Bose–Bose mixture on the triangular lattice at filling 1/2 + 1/2

Each site of the infinite triangular lattice holds any number of bosons a and b, with n = n_a + n_b. A site has 6 neighbours.
H = −Σ_⟨ij⟩ K_ij + Σ u_i, with K_ij = a_i†a_j + b_i†b_j + h.c. and u = 15n_a(n_a − 1) + 15n_b(n_b − 1) + 60n_a n_b.
Bound e, the lowest energy per site at mean density ⟨n_a⟩ = 1/2 and ⟨n_b⟩ = 1/2.

Bounds and percentage ranges are rounded outwards (lower ends down, upper ends up), and the tail's coefficients down. Gaps and other percentages come from the printed numbers.

Anderson's bound writes H as a sum of overlapping cluster Hamiltonians h, each at least its lowest level. A chemical potential handles the density: replacing u by v = u − 2n shifts e by −2. Each h conserves N = Σ n, so small N can be diagonalized (levels at or near the minimum are rounded down, to certified floors). For the tail of large N, h is bounded by a sum of one-site floors, since ±K_ij ≤ n_i + n_j, and minimizing over the composition gives u ≥ 15n² − 15n.
A bond has h = −K₁₂ + (1/6)(v₁ + v₂). On |a, b⟩, |ab, 0⟩ (symmetrized) it is [−2/3, −2; −2, 28/3]. For N = 0…2 the lowest levels, with their (N_a, N_b), are 0, −1.333 (1, 0), −1.3683 (2, 0). For whole n the floor is 2.5n² − (23/6)n ≥ 3n − 13/3 on each end, so h ≥ 3N − 26/3, which is at least 0.3333 from N = 3 on. So e ≥ 2 + 3 × (−1.3683) ≥ −2.105.

For the star of bonds around a site, let h be 0.69u − 8.52n at the centre, plus the mean of 0.31u − 1.48n − 3K over its 6 neighbours. For N = 0…10 the lowest levels, with their (N_a, N_b), are 0, −8.697 (1, 0), −9.329 (2, 0), −9.851 (3, 0), −10.267 (4, 0), −10.571 (5, 0), −10.745 (6, 0), −10.7495 (7, 0), −10.107 (8, 0), −9.235 (9, 0), −8.174 (10, 0), and none is below −6.933 from there to N = 13. For whole n the floor is 10.35n² − 21.87n ≥ 2n − 13.52 on the centre and 0.775n² − (913/600)n ≥ 2n − 3.9434 on each of 6 tips, so h ≥ 2N − 37.1804, which is at least −9.1804 from N = 14 on. The stars add up to H with u replaced by u − 10n, so e ≥ 10 − 10.7495 ≥ −0.750.

Trial states bound e from above. The best Gutzwiller product of one-site states that was found without phase separation has n = 1. On-site energy 0 and hopping 0 give e ≤ 0.000. Products of clusters of 2 sites, holding 1/6 of the bonds, give −0.066. Those of 3 sites, holding 1/3 of the bonds, give −0.146. A pair gas starts from n = 1 everywhere, each boson in the same superposition, with energy 0. Exciting a bond to the normalized first-order correction to its two sites costs Δ = 36, with matrix element τ = 0.6√10. Let ψ be the square root of a distribution that excites disjoint bonds with weight y² each, y = 0.051. As ψ ≥ 0 and no off-diagonal element of H is positive, other hops can be dropped, and a bond that is excited with probability w adds at most w(Δ − 2τ/y). The monomer–dimer recursion gives w ≥ 0.002529. With 3 bonds per site that adds at most −0.291, so e ≤ −0.291. Separating the species, each at density 1, in a Mott state dressed with particle–hole pairs, gives 1/2 × (−0.382) + 1/2 × (−0.382), or e ≤ −0.382.

In the table, a cluster's bonds first have equal weights within a class, each with its share of its ends. Then each u, n_a, n_b and bond gets its own weight. The chemical potential is optimized for every entry. Sectors up to the listed N are certified one by one, on symmetric states, which hold the lowest level by Perron–Frobenius. Gaps from the reweighted bounds to −0.382 are relative to T = 0.735, the size of the retained hopping energy in the phase-separated state.
clusters | sites | N ≤ | states in the largest sector | e ≥ (equal) | e ≥ (reweighted) | gap | seconds
bonds | 2 | 18 | 50 | −2.105 | −2.105 | 234% | 0.6
pairs of adjacent bonds | 3 | 6 | 52 | −1.566 | −1.453 | 146% | 0.3
triangles | 3 | 6 | 19 | −1.453 | −1.453 | 146% | 0.09
two triangles on one bond | 4 | 8 | 349 | −1.194 | −1.148 | 104% | 1
stars | 7 | 13 | 7138 | −0.835 | −0.750 | 50% | 13

Once averaged over the lattice's symmetries, a state has the same ⟨n⟩, ⟨u⟩ and ⟨K⟩ throughout each class, and reweighting exploits that. The optimum of the equally weighted stars has these uncertified averages:
part | averages | its best share of the class's u or K
α: 1 site of degree 6 | ⟨n⟩ = 1.00, ⟨u⟩ = 1.55 | 0.69
β: 6 sites of degree 1 | ⟨n⟩ = 1.00, ⟨u⟩ = 0.74 | 0.31
6 bonds α–β | ⟨K⟩ = 0.66 | 1.00
After reweighting, ⟨u⟩ = 1.25 on sites and ⟨K⟩ = 0.66 on bonds. Leaving the weights of n or of u unoptimized gives −0.788 or −0.835. With all weights free, also making equivalent sites agree on every P(n) up to n = 4 adds nothing visible. At the reweighted optimum (−0.750) the 7-site cluster has N = 7. Thus −0.750 ≤ e ≤ −0.382, and the Gutzwiller bound is too high by 51% to 103% of T.

With the hopping scaled by s, using reweighted two triangles on one bond:
s | e ≥ | Gutzwiller e ≤
1/4 | −0.056 | 0.000
1/2 | −0.245 | 0.000
3/4 | −0.602 | 0.000
5/4 | −1.880 | −0.110
3/2 | −2.773 | −0.540
2 | −4.904 | −1.961
As e is concave in s, the true hopping energy at s = 1 is at least (−4.904 + 0.382)/1 = −4.522 and at most (−0.382 + 0.056)/0.75 < −0.434.